Building a superpotential for the Debye-screened Cornell potential for bottomonium, one function at a time

In the continuum in three dimensions, H = −0.2∇² + V(r), in GeV and GeV⁻¹, for two quarks of mass 5, with V(r) = −0.5e^(−0.1r)/r + 2(1 − e^(−0.1r)). Bound the lowest level E with ℓ = 2 and with ℓ = 4 by factorizing H. Errors are relative to the binding energy below V(∞) = 2.

Bounds are rounded outwards (lower ones down, upper ones up). Errors come from the printed numbers, unless stated otherwise.

For ℓ = 2 and any φ(r), let A = d/dr − 3/r + φ. On reduced radial functions H = 0.2A†A + L, where L = V + 0.2(φ′ + 6φ/r − φ²), so E ≥ inf L (Barta), as A†A ≥ 0. If the solution of Au = 0 has a finite norm and energy, it gives the upper bound ⟨L⟩. Maximizing inf L is a convex problem. Of 27 candidate terms, each step adds the one that does best and can be rounded and proved in interval arithmetic, with near ties going to the shorter formula. A few of the others, picked by rank, are compared with it, using unrounded and uncertified optima. The tables give each step's bounds, L at a few radii, and the time to round and prove the lower bound. Errors are measured from the middle of the node count's interval.

1. Alone, a constant leaves an error of 3.2%. Using 1/(10 + r) instead would make it 1.4 times as large, and using e^(−0.1r) instead would make it 1.5 times as large. With φ = 1.2, L = 1.44/r + 1.712 − 0.5e^(−0.1r)/r − 2e^(−0.1r) ≥ 0.574, tightest at r ≈ 2.5. Here u = r³ exp(−1.2r).
2. Adding e^(−0.2r) removes 99% of the error. That gain would be 99% as large with r e^(−0.1r), 97% with r/(100 + r²) and under 1% with 1/r. With φ = 2.28 − 1.8144e^(−0.2r), L = 2.736/r + 0.96032 − 0.5e^(−0.1r)/r − 2e^(−0.1r) − 2.17728e^(−0.2r)/r + 1.7273088e^(−0.2r) − 0.658409472e^(−0.4r) ≥ 0.61844, tightest at r ≈ 1.9 and 3.7. Here u = r³ exp(−2.28r − 9.072e^(−0.2r)).
3. Adding r e^(−0.25r²) removes 47% of the error. That gain would be 92% as large with r/(4 + r²), 64% with 1/(0.5 + r) and under 1% with 1/r. With φ = 2.3 − 1.858e^(−0.2r) + 0.011r e^(−0.25r²), L = 2.76/r + 0.942 − 0.5e^(−0.1r)/r − 2e^(−0.1r) − 2.2296e^(−0.2r)/r + 1.78368e^(−0.2r) − 0.6904328e^(−0.4r) + 0.0154e^(−0.25r²) − 0.01012r e^(−0.25r²) − 0.0011r²e^(−0.25r²) + 0.0081752r e^(−0.05r(4 + 5r)) − 0.0000242r²e^(−0.5r²) ≥ 0.61859, tightest at r ≈ 2.1 and 4.4.
4. Adding r/(100 + r²) removes 74% of the error. That gain would be 94% as large with r e^(−0.01r²). With φ = 2.5 − 2.065e^(−0.2r) + 0.00852r e^(−0.25r²) − 3.114r/(100 + r²), φ′ = 0.413e^(−0.2r) + 0.00426(2 − r²)e^(−0.25r²) + 3.114(10 + r)(r − 10)/(100 + r²)² and L ≥ 0.618715, tightest at r ≈ 1.4 and 2.5.

A validated node count gives 0.61875909 < E < 0.61875910.
step | lower | error | upper | error | L(1) | L(1.9) | L(2.7) | L(3.6) | L(5) | time
1 | 0.574 | 3.2% | 0.6286 | 0.71% | 0.890 | 0.598 | 0.577 | 0.620 | 0.726 | 4 ms
2 | 0.61844 | 0.023% | 0.6187605 | 0.00010% | 0.62448 | 0.61844 | 0.61859 | 0.61846 | 0.61995 | 20 ms
3 | 0.61859 | 0.012% | 0.61875928 | 0.000013% | 0.62046 | 0.61863 | 0.61870 | 0.61876 | 0.61889 | 40 ms
4 | 0.618715 | 0.0032% | 0.61875922 | 9.0×10⁻⁶% | 0.619018 | 0.618735 | 0.618720 | 0.618726 | 0.619254 | 70 ms

Refitting without one term multiplies the final unrounded error by 46 (a constant), 36 (e^(−0.2r)), 4.7 (r e^(−0.25r²)) and 3.8 (r/(100 + r²)). At step 4 the dual optimum (uncertified), the lowest-energy distribution that these terms can't rule out, puts probabilities 0.125, 0.586 and 0.289 at r ≈ 1.31, 2.48 and 3.92. Its ⟨r⟩ ≈ 2.75 and ⟨V⟩ ≈ 0.317 compare with the true 2.75 and 0.316.

For ℓ = 4, L = V + 0.2(φ′ + 10φ/r − φ²).

1. Alone, a constant leaves an error of 3.1%. Using 1/(10 + r) instead would make it 1.6 times as large, and using e^(−0.1r) instead would make it 1.8 times as large. With φ = 1.3, L = 2.6/r + 1.662 − 0.5e^(−0.1r)/r − 2e^(−0.1r) ≥ 0.887, tightest at r ≈ 4.0. Here u = r⁵ exp(−1.3r).
2. Adding e^(−0.2r) removes 98% of the error. That gain would be 98% as large with r/(100 + r²). With φ = 2.054 − 1.775e^(−0.2r), L = 4.108/r + 1.1562168 − 0.5e^(−0.1r)/r − 2e^(−0.1r) − 3.55e^(−0.2r)/r + 1.52934e^(−0.2r) − 0.630125e^(−0.4r) ≥ 0.91987, tightest at r ≈ 4.4. Here u = r⁵ exp(−2.054r − 8.875e^(−0.2r)).
3. Adding e^(−0.1r) removes 79% of the error. That gain would be 99% as large with r/√(25 + r²). With φ = 2.3 − 1.295e^(−0.2r) − 0.686e^(−0.1r), L = 4.6/r + 0.942 − 1.872e^(−0.1r)/r − 1.35516e^(−0.1r) − 2.59e^(−0.2r)/r + 1.1490808e^(−0.2r) − 0.355348e^(−0.3r) − 0.335405e^(−0.4r) ≥ 0.92044, tightest at r ≈ 3.1 and 5.2.

A validated node count gives 0.92058810 < E < 0.92058811.
step | lower | error | upper | error | L(2) | L(3.1) | L(4.1) | L(5.3) | L(7) | time
1 | 0.887 | 3.1% | 0.9284 | 0.72% | 1.120 | 0.916 | 0.888 | 0.920 | 1.005 | 5 ms
2 | 0.91987 | 0.067% | 0.920599 | 0.0010% | 0.92027 | 0.92050 | 0.91992 | 0.92073 | 0.92819 | 20 ms
3 | 0.92044 | 0.014% | 0.92058854 | 0.000040% | 0.92262 | 0.92046 | 0.92053 | 0.92045 | 0.92160 | 30 ms

At step 3 the dual optimum (uncertified), the lowest-energy distribution that these terms can't rule out, puts probabilities 0.45 and 0.55 at r ≈ 3.06 and 5.10. Its ⟨r⟩ ≈ 4.18 and ⟨V⟩ ≈ 0.590 compare with the true 4.19 and 0.591.

These factorizations alone put the excitation energy between 0.30168 and 0.30188.